A bulk donor with Rashba coupling, in a Zeeman field

In effective atomic units, H = ½p² + 0.2(σ_xp_y − σ_yp_x) − 0.05σ_z − 1/r, with Pauli matrices σ. Enclose E, the lowest level with J_z = L_z + σ_z/2 = −3/2 and even parity in z, in the 3D continuum.

Bounds, including intermediate ones, are rounded outwards (lower ones down, upper ones up). Gaps and percentages come from the printed numbers.

Without the attraction, H₀ has the lowest band ½p² − √((0.2p_y)² + (0.2p_x)² + 0.05²). At its minimum the spin lies along the field, and the energy is E₀ = −0.05.

Absorbing the coupling into a matrix gauge field costs at most (0.04 + 0.04)/2, so the diamagnetic inequality gives E ≥ −0.5 − 0.04 − 0.05 = −0.59. Giving 0.36p² to the attraction puts its lowest level in this sector, n = 2, at −0.125/0.72. Then the band of H₀ − 0.36p² starts at −0.2²/0.56 − 0.28·0.05²/0.08 ≥ −0.0802. Together, E ≥ −0.2539. From above, the trial function r e^(−λr) with nℓ, m, spin = 2p, −1, ↓ has ⟨H⟩ = 0.5λ² − 0.5λ + 0.05, and λ = 0.5 gives E ≤ −0.075.

To prove E ≥ ε, show that H − ε has no negative eigenvalue. For a share t of the kinetic energy, write H − ε = [t(p² + λ²)/2 − 1/r] + W. The bracket is diagonal in the Sturmians, which are Coulomb functions with the common exponent λ and ⟨1/r⟩ = 1. Its entries are tλn − 1, with n = radial nodes + ℓ + 1, so only the first few are negative. If W ≥ 0, then W ≥ WP(PWP)⁻¹PW for any projector P (Aronszajn), and with P on a few Sturmians that leaves a finite matrix. For one function φ, with w = ⟨s, Wφ⟩ on each Sturmian s, the determinant changes sign, so that one negative eigenvalue is lifted, if ⟨φ, Wφ⟩ + Σw²/(tλn − 1) < 0. Sturmians left out of a table have w = 0.

Take t = 0.65, λ = 0.6 and ε = −0.186. Then the band of H₀ − 0.325p² starts at −0.2²/0.7 − 0.35·0.05²/0.08 = −61/896. That is at least ε + tλ²/2 = −0.069, so W ≥ 0. For the single Sturmian φ with nℓ, m, spin = 2p, −1, ↓,
  Wφ = [0.42/r + 0.006 + 0.2(σ_xp_y − σ_yp_x) − 0.05σ_z]φ.
The table has each operator's element between s and φ at λ = 1. By scaling, w is their sum with the weights 0.006/0.6 = 0.01, 0.2 and −0.05/0.6 ≈ −0.083333, plus 0.42 for s = φ.
s (nℓ, m, spin) | overlap | σ_xp_y − σ_yp_x | σ_z | w | tλn − 1 | w²/(tλn − 1)
2p, −1, ↓ | 2 | 0 | −2 | 0.6067 | −0.22 | −1.673
3p, −1, ↓ | −1 | 0 | 1 | −0.09333 | 0.17 | 0.05124
3d, −2, ↑ | 0 | −2 | 0 | −0.4000 | 0.17 | 0.9412
The last column and ⟨φ, Wφ⟩ = 0.6067 add up to −0.074 < 0. That lifts the bracket's only negative entry, so E ≥ −0.186.

A mixture φ = Σ c·s does better, at t = 0.72, λ = 0.5 and ε = −0.174. Then the band of H₀ − 0.36p² starts at −0.2²/0.56 − 0.28·0.05²/0.08 ≥ −0.08018. That covers ε + tλ²/2 = −0.084. With ⟨X⟩ for ⟨s, Xφ⟩ at λ = 0.5,
  w = ⟨s, Wφ⟩ = 0.14·n·c + 0.049⟨1⟩ + 0.2⟨σ_xp_y − σ_yp_x⟩ − 0.05⟨σ_z⟩.
s (nℓ, m, spin) | c | ⟨1⟩ | ⟨σ_xp_y − σ_yp_x⟩ | ⟨σ_z⟩ | w | tλn − 1 | w²/(tλn − 1)
2p, −1, ↓ | 15 | 54.00 | −26.00 | −54.00 | 4.346 | −0.28 | −67.46
3p, −1, ↓ | 3 | −12.00 | −2.449 | 12.00 | −0.4178 | 0.08 | 2.182
3d, −2, ↑ | 13 | 75.5505 | −30.7746 | 75.5505 | −0.7705 | 0.08 | 7.421
4p, −1, ↓ | 0 | −9.487 | 8.222 | 9.487 | 0.7052 | 0.44 | 1.130
4d, −2, ↑ | 1 | −23.84 | −7.348 | −23.84 | −0.8858 | 0.44 | 1.783
4f, −1, ↓ | 1 | 8.000 | −10.07 | −8.000 | −0.6620 | 0.44 | 0.9960
5p, −1, ↓ | 0 | 0 | 1.095 | 0 | 0.2190 | 0.8 | 0.060
5d, −2, ↑ | 0 | −3.742 | 0.1690 | −3.742 | 0.03754 | 0.8 | 0.0018
5f, −1, ↓ | 0 | −2.828 | −0.8944 | 2.828 | −0.4589 | 0.8 | 0.26
5g, −2, ↑ | 0 | 0 | −2.928 | 0 | −0.5856 | 0.8 | 0.43
Here Σ cw = 52.37 and the last column sums to −53.20. Their total is negative, so E ≥ −0.174.

Now P takes all Sturmians with n ≤ N. The upper bound is Rayleigh–Ritz's in the same shells, with its own λ, and both are checked in interval arithmetic.
N | functions | λ | t | lower | upper | gap/binding | seconds, given λ
2 | 1 | 0.55 | 0.705 | −0.185 | −0.075 | 0.90 | 0.01
3 | 3 | 0.55 | 0.676 | −0.1742 | −0.1698 | 0.036 | 0.01
4 | 6 | 0.55 | 0.669 | −0.172244 | −0.17186 | 0.0031 | 0.01
6 | 15 | 0.55 | 0.669 | −0.17216661 | −0.1721649 | 1.4e-5 | 0.01
8 | 28 | 0.55 | 0.66 | −0.1721663537 | −0.1721663495 | 3.4e-8 | 0.01
The binding energy obeys 0.1221663495 ≤ E₀ − E ≤ 0.1221663537, and relative gaps use its lower end. The earlier lower bounds fall short of the best upper one by 342% (diamagnetic inequality), 67% (shared kinetic energy), 11% (one-function projection) and 1.5% (mixture).

Perturbation theory from −1/8 adds 0.05 at first order, and −0.08 (ℓ = 2) at second order. Its total, −0.1550, is above the best upper bound by 14% of the binding energy.

Keeping only the lowest angular momenta, at N = 6 and the same λ, with t searched afresh:
max ℓ | its weight in ψ at N = 8 (uncertified) | lower | upper
1 | 0.4521 | −0.184 | −0.075
2 | 0.5384 | −0.1740 | −0.1705
3 | 0.0078 | −0.172222 | −0.17193
4 | 0.0017 | −0.1721723 | −0.1721571

The best Ritz function's moments (uncertified), with the first trial's in brackets, are ⟨1/r⟩ ≈ 0.238 (0.250), ⟨r⟩ ≈ 5.24 (5.00), ⟨σ_xp_y − σ_yp_x⟩ ≈ −0.493 (0) and ⟨σ_z⟩ ≈ 0.0801 (−1.00).

Other levels, bounded the same way:
sector | level | lower | upper | level − E ≥ | ≤
J_z = 1/2, even in z | 1 | −0.58292 | −0.58290 | −0.41076 | −0.41073
J_z = −1/2, even in z | 1 | −0.49673 | −0.49669 | −0.32457 | −0.32452
J_z = 3/2, even in z | 1 | −0.21153 | −0.21152 | −0.03937 | −0.03935

The sector's lowest level of H + gσ_z is concave in g, and its slope is the mean ⟨σ_z⟩. So the chords between lower bounds at ±g and E ≤ −0.1721663495 enclose that mean.
g | lower at g | lower at −g | mean ≥ | ≤
0.01 | −0.1719451420 | −0.1735451886 | 0.02 | 0.14
0.002 | −0.1720293992 | −0.1723497495 | 0.068 | 0.092
0.0002 | −0.1721505677 | −0.1721826041 | 0.0789 | 0.0813